Choosing N-representability conditions beyond P, Q and G: one Si=C bond and one Si–C σ bond of the molecule C=[SiH]C with its Si–C3 bond stretched to 3.70 Å

The molecule C₂H₆Si (SMILES C=[SiH]C, with its heavy atoms numbered from the left), with its Si–C3 bond stretched from 1.89 to 3.70 Å. Bond lengths in Å: C1–Si 1.75. We keep 6 electrons in 6 atom-centred combinations of RHF/cc-pVDZ orbitals, and freeze the other 26. They are 1 = sp(C1→Si), 2 = sp(Si→C1), 3 = sp(Si→C3), 4 = sp(C3→Si), 5 = p(C1), 6 = p(Si).

H = Σ h_pq E_pq + ½ Σ (pq|rs)(E_pq E_rs − δ_qr E_ps), where E_pq = a_p†a_q + b_p†b_q, and a and b annihilate up and down electrons. Our bounds are for this finite model, defined by these rounded integrals, with h_pq = h_qp, (pq|rs) = (qp|rs) = (rs|pq) and all others zero. Repulsion integrals under 2 were replaced by their mean field. All energies are in millihartree.
h11 = −2285, h22 = −1849, h33 = −1669, h44 = −1146, h55 = −1900, h66 = −1632, h12 = −420, h13 = 24, h14 = 6, h23 = −161, h24 = 4, h34 = −31, h56 = −85
(11|11) = 795, (11|22) = 415, (11|33) = 253, (11|44) = 133, (11|55) = 578, (11|66) = 300, (22|22) = 469, (22|33) = 336, (22|44) = 154, (22|55) = 328, (22|66) = 372, (33|33) = 433, (33|44) = 209, (33|55) = 216, (33|66) = 332, (44|44) = 549, (44|55) = 122, (44|66) = 156, (55|55) = 574, (55|66) = 261, (66|66) = 374
(12|12) = 17, (13|13) = 5, (15|15) = 65, (16|16) = 2, (23|23) = 28, (25|25) = 7, (26|26) = 53, (34|34) = 5, (36|36) = 38, (56|56) = 7
(11|12) = 19, (11|13) = −33, (11|14) = −5, (11|23) = 22, (11|24) = 3, (11|34) = −9, (11|56) = −5, (22|12) = 35, (22|13) = −8, (22|23) = 26, (22|24) = 4, (22|34) = −10, (22|56) = 7, (33|13) = 10, (33|23) = 12, (33|24) = −4, (33|56) = −8, (44|12) = −2, (44|13) = 4, (44|23) = −3, (44|34) = −9, (44|56) = −3, (55|12) = 5, (55|13) = −23, (55|14) = −3, (55|23) = 18, (55|24) = 3, (55|34) = −7, (55|56) = −10, (66|12) = 12, (66|23) = 17, (66|24) = 2, (66|34) = −6
(12|13) = −3, (12|23) = 4, (12|56) = 7, (13|23) = −6, (15|16) = 2, (15|25) = 8, (15|26) = 19, (15|35) = −3, (15|36) = 5, (15|45) = −2, (16|25) = 3, (16|26) = 3, (23|24) = −2, (23|34) = −2, (23|56) = 2, (25|26) = 13, (25|36) = 5, (26|35) = −3, (26|36) = 23, (26|46) = 3, (35|36) = −5

How cheaply can we bound the energy E of the lowest singlet to within 0.2? The variational 2-RDM (two-electron reduced density matrix) lower bound, or bootstrap, is a semidefinite program. Its unknowns are the one- and two-body moments (expectation values), and it minimizes ⟨H⟩ under conditions that the true state meets. The moments that it finds, the minimizer, need not be those of any state. They can be taken real, and averaged over spin rotations and the changes of orbitals' signs that leave H unchanged. We start with the sum rules ⟨N⟩ = 6, ⟨E_pq N⟩ = 6⟨E_pq⟩ and ⟨S²⟩ = 0, and with ⟨O†O⟩ ≥ 0 for every O that removes two electrons (the P condition), adds two (Q) or moves one (G). At each step we try further conditions, going on to larger ones, up to a limit, if none gains much. We shortlist them by their results, and from that list keep the cheapest that meets the target, or else the cheapest that gains at least half as much as the best.

For orbital 1, say, α1 = a1†a1, β1 = b1†b1, α1′ = 1 − α1, n1 = E11, q1 = n1 − 1, S1 is its spin, and s1 projects on single occupation. A configuration lists the number of electrons in each orbital. The upper bound comes from a trial state, here the lowest singlet eigenvector, at −7279.348. Its main configurations, with their weights rounded down, are 111111 31.7%, 201111 19.2%, 111120 9.5%, 021111 7.1%, 201102 4.0%, 111102 3.8%. Numbers are computed in floating point unless they are called proved. Proved bounds are rounded outwards. Unproved energies and gains can be off by 1 in their last digit, as we round them so that they add up. Working uses the printed numbers, an expectation value given without working uses the unrounded moments, and a 0 may be a small number rounded.

Step 1. P, Q and G give −7285.730, which leaves a gap of 6.382. We show a few of the moments, rounded, in units of 10⁻⁴. We mostly pick ones that differ a lot from the trial state's, or that a test below depends on.
moment | meaning | trial state | minimizer
s5 | p(C1) singly occupied | 6933 | 7113
s6 | p(Si) singly occupied | 6933 | 7078
S3·S4 | spin correlation of sp(Si→C3) and sp(C3→Si) | −6155 | −6184
S3·S6 | spin correlation of sp(Si→C3) and p(Si) | 600 | 882
S4·S6 | spin correlation of sp(C3→Si) and p(Si) | −701 | −999
E51² | a pair from sp(C1→Si) to p(C1) | −134 | −216
E63² | a pair from sp(Si→C3) to p(Si) | −35 | −132
Against the trial state, the minimizer changes the terms of H that move no electrons by −10.69. Among the others, it saves most on moving a pair from sp(C1→Si) to p(C1) (−0.53), then a pair from sp(Si→C3) to p(Si) (−0.37), then two electrons from sp(C1→Si) and p(C1) to sp(Si→C1) and p(Si) (−0.32).

Erdahl's T1 condition is ⟨O†O + OO†⟩ ≥ 0 for any sum O of products of three annihilators. The three-body terms cancel. T2 is like T1, but for products of a creator followed by two annihilators. The negative eigenvalues of the whole T1 matrix, over spin orbitals, add up to −2676 in those units, with most weight on products of the orbitals 346 (11%), 345 (10%), 356 (8%) and 456 (6%). Those of T2 add up to −12301, led by 3†34 (3%), 5†34 (3%), 6†34 (3%) and 4†34 (3%).

To find the numbered tests, we scan thousands of simple inequalities at the minimizer, and pick a few that it breaks, favouring short ones with a large estimated gain.

(1) X = −q5 − q6, or 2 less the electrons in p(C1) and p(Si), takes integer values, so X² ≥ X.
⟨X⟩ = ⟨−q5 − q6⟩ = −1015 − (−1089) = 74
⟨X²⟩ = ⟨2 − s5 − s6 + 2 q5q6⟩ = 20000 − 7113 − 7078 + 2(−2895) = 19
⟨½X(X − 1)⟩ = ½(19) − ½(74) = −27.5, which is impossible. The trial state gives 12.2. Mixing in 27.5/39.7 ≈ 69% of the trial state would repair it, so alone it can close at most that much of the gap.

(2) This tests the spins and occupations of sp(Si→C3), sp(C3→Si) and p(Si) with the T2 operators u = b3†a3a4, v = b4†a3a4 and w = b6†a4a6, writing (u,v) for ⟨u†v + vu†⟩.
(u,u) = ⟨α3β3′α4 + α3′β3α4′⟩ = ⟨β3 − α3β3 + α3α4 − β3α4⟩ = 5218 − 1035 + 168 − 4291 = 60
(v,v) = ⟨α3α4β4′ + α3′α4′β4⟩ = ⟨β4 + α3α4 − α3β4 − α4β4⟩ = 4917 + 168 − 4291 − 605 = 189
(w,w) = ⟨α4α6β6′ + α4′α6′β6⟩ = ⟨β6 + α4α6 − α4β6 − α6β6⟩ = 4455 + 1883 − 2549 − 916 = 2873
(u,v) = ⟨b4†b3 − b4†b3α3 − b4†b3α4⟩ = 3351 − 1842 − 1573 = −64
(u,w) = ⟨a3†b6†b3a6⟩ = −588
(v,w) = ⟨a6†b4†b6a3⟩ = 5
For O = 5u + v + w, (O,O) = 25(60) + 189 + 2873 + 10(−64) + 10(−588) + 2(5) = −1948, which is impossible. The trial state gives 1003. So alone it can close at most 1948/2951 ≈ 66% of the gap.

Braces limit O to some orbitals. Three sets in braces give the orbitals for each of O's three factors. Doublet or quartet limits O to that spin. Occupation probabilities are only the diagonal of a density matrix: each pattern of up and down electrons on the orbitals gets a nonnegative probability.
A condition's cost is its number of Lagrange multipliers: one for an equation or inequality, and r(r + 1)/2 for each spin block with r rows, which makes 2034 for P, Q and G. Its least eigenvalue is that of its matrix at the current minimizer, in the moments' units, with a row for each distinct product of operators. Its gain is the rise in the bound when we add it and solve again. Higher moments are chosen to make the least eigenvalue as large as possible, even where kept conditions share them.
To search for good orbitals for a type of condition, we estimate the gains of many choices, solve with up to three of the most promising, and list the best. Other candidates may just take the orbitals of a numbered test. In all we solve with 19 conditions, and list 9.
condition | cost | least eigenvalue | gain
(2) alone | 1 | – | 0.656
(1) alone | 1 | – | 0.052
(1) for every choice of orbitals | 15 | – | 0.052
occupation probabilities of {3,5,6} | 36 | −0.87 | 0.055
quartet T2 on {3,4,6} | 45 | −81 | 0.825
quartet T1 on {1,2,3,5,6} | 55 | −28 | 1.007
T2 on {3,4,6}†{4}{3,6} | 99 | −72 | 0.667
T2 on {5,6}†{4}{1,2,3,4} | 126 | −114 | 1.302
quartet T2 on {3,4,6}†{3,4}{1,4,5,6} | 231 | −118 | 1.548
We keep quartet T2 on {3,4,6}, and the gap falls to 5.557.

Step 2.
moment | meaning | trial state | minimizer
q3q5 | excess electrons in sp(Si→C3) times excess electrons in p(C1) | 160 | 252
S3·S5 | spin correlation of sp(Si→C3) and p(C1) | −701 | −976
S4·S6 | spin correlation of sp(C3→Si) and p(Si) | −701 | −989
E32 | an electron from sp(Si→C1) to sp(Si→C3) | 1478 | 1553
E51² | a pair from sp(C1→Si) to p(C1) | −134 | −211

The negative eigenvalues of T1 add up to −2247, led by 346 (9%), 345 (8%), 125 (6%) and 356 (6%). Those of T2 add up to −9855, led by 5†34 (3%), 6†34 (3%), 4†34 (2%) and 3†34 (2%).

(3) This tests the amplitude for moving an electron from sp(C1→Si) to sp(Si→C3) with the T2 operators u = b5†a3a4, v = b5†a1a4 and w = b3†a4a6.
(u,u) = ⟨α3α4β5′ + α3′α4′β5⟩ = ⟨β5 + α3α4 − α3β5 − α4β5⟩ = 5517 + 182 − 3246 − 2410 = 43
(v,v) = ⟨α1α4β5′ + α1′α4′β5⟩ = ⟨β5 + α1α4 − α1β5 − α4β5⟩ = 5517 + 2806 − 2986 − 2410 = 2927
(w,w) = ⟨β3′α4α6 + β3α4′α6′⟩ = ⟨β3 − β3α4 − β3α6 + α4α6⟩ = 5199 − 4246 − 2005 + 1896 = 844
(u,v) = ⟨a3†a1α4 − a3†a1β5⟩ = 599 − 204 = 395
(u,w) = ⟨a6†b5†b3a3⟩ = 86
(v,w) = ⟨a6†b5†b3a1⟩ = 58
For O = 16u − 2v − w, (O,O) = 256(43) + 4(2927) + 844 − 64(395) − 32(86) + 4(58) = −4240, which is impossible. The trial state gives 3573.

The Brillouin conditions are ⟨[H, E_pq]⟩ = 0, which holds in any eigenstate.
We solve with 17 conditions, and list 9.
condition | cost | least eigenvalue | gain
(3) with any coefficients | 6 | −17 | 0.128
Brillouin conditions | 15 | – | 0.025
quartet T2 on {1,2,3} | 45 | −5.1 | 0.026
quartet T1 on {1,2,3,5,6} | 55 | −29 | 1.015
T2 on {5,6}†{4}{1,3,4} | 65 | −66 | 0.433
quartet T2 on {5,6}†{1,3,4}{2,3,4} | 78 | −45 | 0.714
T2 on {3,5}†{4}{1,3,6} | 99 | −17 | 0.128
T1 on {1,2,3,4} | 220 | −49 | 1.147
quartet T2 on {3,4,6}†{3,4}{1,4,5,6} | 231 | −50 | 0.723
We keep quartet T1 on {1,2,3,5,6}, and the gap falls to 4.542.

Step 3. The unit is now 10⁻⁵.
moment | meaning | trial state | minimizer
s5 | p(C1) singly occupied | 69326 | 70627
q5q6 | excess electrons in p(C1) times excess electrons in p(Si) | −30525 | −29464
S1·S3 | spin correlation of sp(C1→Si) and sp(Si→C3) | −34 | 899
S4·S6 | spin correlation of sp(C3→Si) and p(Si) | −7012 | −9340
E32 | an electron from sp(Si→C1) to sp(Si→C3) | 14781 | 15679

The negative eigenvalues of T1 add up to −17355, led by 356 (8%), 346 (7%), 345 (6%) and 456 (5%). Those of T2 add up to −84409, led by 6†56 (3%), 3†46 (3%), 5†34 (3%) and 6†34 (3%).

(4) X = α5 + β5 + α6 − 1 takes integer values, so X(X − 1) ≥ 0.
⟨½X(X − 1)⟩ = ⟨1 − α5 − β5 − α6 + α5β5 + α5α6 + β5α6⟩ = 100000 − 55214 − 55214 − 44575 + 19901 + 429 + 34628 = −45, which is impossible. The trial state gives 74. So alone it can close at most 45/119 ≈ 38% of the gap.

T2′ extends T2 by letting each of its two squares add its own single annihilators, on any of the same orbitals, to O. We can ask that a few orbitals have a positive reduced density matrix, with only the electron numbers and spins that the other orbitals can complete. Its higher moments are new unknowns, shared with any other condition on those orbitals. A density matrix has a row for each allowed state.
We solve with 33 conditions, and list 12. From a long list like this one we also drop some at random, but never the best of all.
condition | cost | least eigenvalue | gain
(4) alone | 1 | – | 0.046
density matrix of {5,6} | 15 | −91 | 0.117
quartet T2 on {4,5,6} | 45 | −130 | 0.021
quartet T1 | 210 | −120 | 0.084
T1 on {1,2,3,4} | 220 | −369 | 0.588
quartet T2 on {1,3,4,6}†{3,5,6}{4,5,6} | 300 | −601 | 0.519
T2′ on {1,2,3,4}†{5,6}{5,6} | 416 | −842 | 0.727
T1 on {2,4,6}{3,4,6}{2,3,5,6} | 650 | −903 | 0.814
density matrix of {1,3,5,6} | 860 | −31 | 1.724
T1 on {1,2,3,5,6} | 875 | −666 | 1.871
T2 on {1,2,3,4,6}†{5,6}{3,5,6} | 940 | −850 | 0.747
quartet T2 on {1,2,3,5,6} | 1275 | −493 | 1.365
We keep the density matrix of {1,3,5,6}, and the gap falls to 2.818.

Step 4. The unit is now 10⁻⁴.
moment | meaning | trial state | minimizer
S3·S5 | spin correlation of sp(Si→C3) and p(C1) | −701 | −777
S3·S6 | spin correlation of sp(Si→C3) and p(Si) | 600 | 660
S4·S6 | spin correlation of sp(C3→Si) and p(Si) | −701 | −795
E32 | an electron from sp(Si→C1) to sp(Si→C3) | 1478 | 1511
E32² | a pair from sp(Si→C1) to sp(Si→C3) | 91 | −37
Against the trial state, the minimizer changes the terms of H that move no electrons by −4.20. Among the others, it saves most on moving an electron from sp(Si→C1) to sp(Si→C3) (−1.08), then a pair from sp(Si→C1) to sp(Si→C3) (−0.36).

The negative eigenvalues of T1 add up to −1105, led by 124 (7%), 123 (7%), 356 (6%) and 125 (5%). Those of T2 add up to −4851, led by 3†46 (3%), 4†35 (3%), 3†34 (2%) and 4†12 (2%).

We solve with 15 conditions, and list 6.
condition | cost | least eigenvalue | gain
occupation probabilities of {1,3,4} | 36 | 1.5 | 0.000
T2 on {1,2,3,4}†{5,6}{5,6} | 146 | −32 | 0.099
quartet T1 | 210 | −16 | 0.117
density matrix of {1,2,3,6} | 860 | −0.81 | 1.633
T1 on {1,2,3,5,6} | 875 | −34 | 0.769
quartet T2 on {1,2,3,5,6} | 1275 | −27 | 0.681
We keep the density matrix of {1,2,3,6}, and the gap falls to 1.185.

Step 5.
moment | meaning | trial state | minimizer
S2·S4 | spin correlation of sp(Si→C1) and sp(C3→Si) | −49 | −33
S4·S6 | spin correlation of sp(C3→Si) and p(Si) | −701 | −737
E32 | an electron from sp(Si→C1) to sp(Si→C3) | 1478 | 1488
E43q6 | an electron from sp(Si→C3) to sp(C3→Si), times excess electrons in p(Si) | −749 | −1182
E62E46 | electrons from sp(Si→C1) to p(Si) and from p(Si) to sp(C3→Si) | 150 | −39

The negative eigenvalues of T1 add up to −1462, led by 456 (9%), 346 (8%), 124 (7%) and 356 (7%). Those of T2 add up to −5766, led by 4†56 (3%), 4†34 (3%), 3†46 (3%) and 4†35 (3%).

(5) This tests the amplitude for moving an electron from sp(Si→C3) to sp(C3→Si) with the T2 operators u = b2†a5a6, v = b3†a5a6 and w = b4†a5a6.
(u,u) = ⟨β2′α5α6 + β2α5′α6′⟩ = ⟨β2 − β2α5 − β2α6 + α5α6⟩ = 45
(v,v) = ⟨β3′α5α6 + β3α5′α6′⟩ = ⟨β3 − β3α5 − β3α6 + α5α6⟩ = 22
(w,w) = ⟨β4′α5α6 + β4α5′α6′⟩ = ⟨β4 − β4α5 − β4α6 + α5α6⟩ = 17
(u,v) = ⟨b3†b2 − b3†b2α5 − b3†b2α6⟩ = −12
(u,w) = ⟨b4†b2 − b4†b2α5 − b4†b2α6⟩ = 39
(v,w) = ⟨b4†b3 − b4†b3α5 − b4†b3α6⟩ = 46
For O = u + v − w, (O,O) = 45 + 22 + 17 + 2(−12) − 2(39) − 2(46) = −110, which is impossible. The trial state gives 53.

We solve with 14 conditions, and list 7.
condition | cost | least eigenvalue | gain
(5) with any coefficients | 6 | −42 | 0.052
T2′ on {1,2} | 81 | 29 | 0.000
quartet T1 | 210 | −36 | 0.097
T2 on {5,6}†{2,3,4}{1,2,3,4} | 543 | −68 | 0.132
density matrix of {2,3,4,6} | 860 | −1.4 | 0.503
T1 on {1,2,3,5,6} | 875 | −30 | 0.102
quartet T2 on {1,2,3,4,6} | 1275 | −40 | 0.092
We keep the density matrix of {2,3,4,6}, and the gap falls to 0.682.

Step 6.
moment | meaning | trial state | minimizer
S3·S5 | spin correlation of sp(Si→C3) and p(C1) | −701 | −733
S4·S6 | spin correlation of sp(C3→Si) and p(Si) | −701 | −738
E32 | an electron from sp(Si→C1) to sp(Si→C3) | 1478 | 1486
E51² | a pair from sp(C1→Si) to p(C1) | −134 | −164
E43q5 | an electron from sp(Si→C3) to sp(C3→Si), times excess electrons in p(C1) | 744 | 564

The negative eigenvalues of T1 add up to −1247, led by 456 (9%), 356 (9%), 123 (9%) and 124 (8%). Those of T2 add up to −4100, led by 3†46 (3%), 4†35 (3%), 4†56 (3%) and 3†56 (3%).

(6) This tests the amplitude for moving an electron from sp(Si→C3) to sp(C3→Si) with the T2 operators u = b3†a5a6 and v = b4†a5a6.
(u,u) = ⟨β3′α5α6 + β3α5′α6′⟩ = ⟨β3 − β3α5 − β3α6 + α5α6⟩ = 5179 − 3138 − 2070 + 52 = 23
(v,v) = ⟨β4′α5α6 + β4α5′α6′⟩ = ⟨β4 − β4α5 − β4α6 + α5α6⟩ = 4930 − 2502 − 2461 + 52 = 19
(u,v) = ⟨b4†b3 − b4†b3α5 − b4†b3α6⟩ = 3368 − 1815 − 1503 = 50
For O = u − v, (O,O) = 23 + 19 − 2(50) = −58, which is impossible. The trial state gives 25.4.

We solve with 15 conditions, and list 8.
condition | cost | least eigenvalue | gain
(6) with any coefficients | 3 | −30 | 0.019
T2 on {3,4}†{5}{6} | 13 | −30 | 0.019
T2′ on {1,2} | 81 | 29 | 0.000
quartet T1 | 210 | −38 | 0.080
T2 on {5,6}†{2,3,4}{1,2,3,4} | 543 | −71 | 0.044
density matrix of {1,2,3,4} | 860 | −2.0 | 0.289
quartet T2 on {1,2,3,5,6} | 1275 | −12 | 0.093
T2 on {3,4}†{1,2,5}{2,3,4,6} | 1334 | −35 | 0.035
We keep the density matrix of {1,2,3,4}, and the gap falls to 0.393.

Step 7.
moment | meaning | trial state | minimizer
S1·S3 | spin correlation of sp(C1→Si) and sp(Si→C3) | −3 | 4
S2·S4 | spin correlation of sp(Si→C1) and sp(C3→Si) | −49 | −38
S4·S6 | spin correlation of sp(C3→Si) and p(Si) | −701 | −725
E51² | a pair from sp(C1→Si) to p(C1) | −134 | −147
E62E53 | electrons from sp(Si→C1) to p(Si) and from sp(Si→C3) to p(C1) | −2 | 34
Against the trial state, the minimizer changes the terms of H that move no electrons by −0.65. Among the others, it saves most on moving a pair from sp(C1→Si) to p(C1) (−0.09), then two electrons from sp(Si→C1) and sp(Si→C3) to p(C1) and p(Si) (−0.06), then two electrons from sp(Si→C3) and p(C1) to sp(Si→C1) and p(Si) (−0.05).

The negative eigenvalues of T1 add up to −779, led by 346 (13%), 125 (9%), 345 (7%) and 446 (6%). Those of T2 add up to −3172, led by 3†46 (5%), 4†35 (5%), 5†34 (3%) and 5†56 (3%).

We solve with 23 conditions, and list 11.
condition | cost | least eigenvalue | gain
Brillouin conditions | 15 | – | 0.003
occupation probabilities of {1,2,5} | 36 | 2.0 | 0.000
density matrix of {1,2,5} | 105 | 0.04 | 0.000
quartet T1 | 210 | −14 | 0.024
T2′ on {1,2,3,4}†{5,6}{5,6} | 416 | −43 | 0.018
quartet T2 on {3,5,6}†{1,3,5,6}{2,3,5,6} | 465 | −5.8 | 0.005
T2 on {5,6}†{1,2,3,4}{1,2,3,4} | 606 | −63 | 0.027
T2′ on {1,2,3} | 606 | 4.4 | 0.000
quartet T2 on {1,2,3,5,6} | 1275 | −12 | 0.064
all of T1 | 2695 | −66 | 0.190
T2′ on {3,4,5,6} | 2928 | −55 | 0.002
We keep all of T1, and the gap falls to 0.203.

Step 8. The unit is now 10⁻⁵.
moment | meaning | trial state | minimizer
S3·S5 | spin correlation of sp(Si→C3) and p(C1) | −7007 | −7178
S3·S6 | spin correlation of sp(Si→C3) and p(Si) | 6003 | 6119
S4·S6 | spin correlation of sp(C3→Si) and p(Si) | −7012 | −7194
E32 | an electron from sp(Si→C1) to sp(Si→C3) | 14781 | 14812
E51² | a pair from sp(C1→Si) to p(C1) | −1342 | −1410

The whole T1 matrix has hardly any negative part. The negative eigenvalues of T2 add up to −1567, led by 6†56 (5%), 3†44 (4%), 5†56 (4%) and 5†12 (3%).

condition | cost | least eigenvalue | gain
quartet T1 | 210 | 0 | 0.000
quartet T2 on {1,2,3,5,6} | 1275 | −3.0 | 0.000
quartet T2 on {1,2,3,5,6}†{1,3,4,5,6}{2,3,4,5,6} | 2850 | −21 | 0.012
The last addition has cut the gain of quartet T1 from 0.024 to 0.000. We keep quartet T2 on {1,2,3,5,6}†{1,3,4,5,6}{2,3,4,5,6}, and the gap falls to 0.191.

These eight additions cost 9085, and meet the target. Leaving out each addition in turn would lose 0.000, 0.000, 0.611, 0.560, 0.162, 0.130, 0.093 and 0.012. So quartet T1 on {1,2,3,5,6}, the costliest that the target can spare, could now be dropped, which would save 55 and leave a gap of 0.191. For comparison, P, Q and G would leave 1.584 with all of T1 at a cost of 2695, or 0.296 with all of T2′ at a cost of 30201.

For the conditions that we kept, the Lagrange multipliers write H as a constant plus terms with nonnegative expectation values (a sum-of-squares certificate, too long to print). Rounding them and the trial state, checking in exact arithmetic and rounding the result outwards proves −7279.540 ≤ E ≤ −7279.348.
Evaluating the certificate in the trial state shows where the remaining gap is, rounded so as to add up: 0.002 in P, 0.030 in Q, 0.030 in G, 0.024 in the density matrix of {1,3,5,6}, 0.008 in the density matrix of {1,2,3,6}, 0.004 in the density matrix of {2,3,4,6}, 0.007 in the density matrix of {1,2,3,4}, 0.053 in all of T1 and 0.033 in quartet T2 on {1,2,3,5,6}†{1,3,4,5,6}{2,3,4,5,6}. The other conditions have under 0.001 each.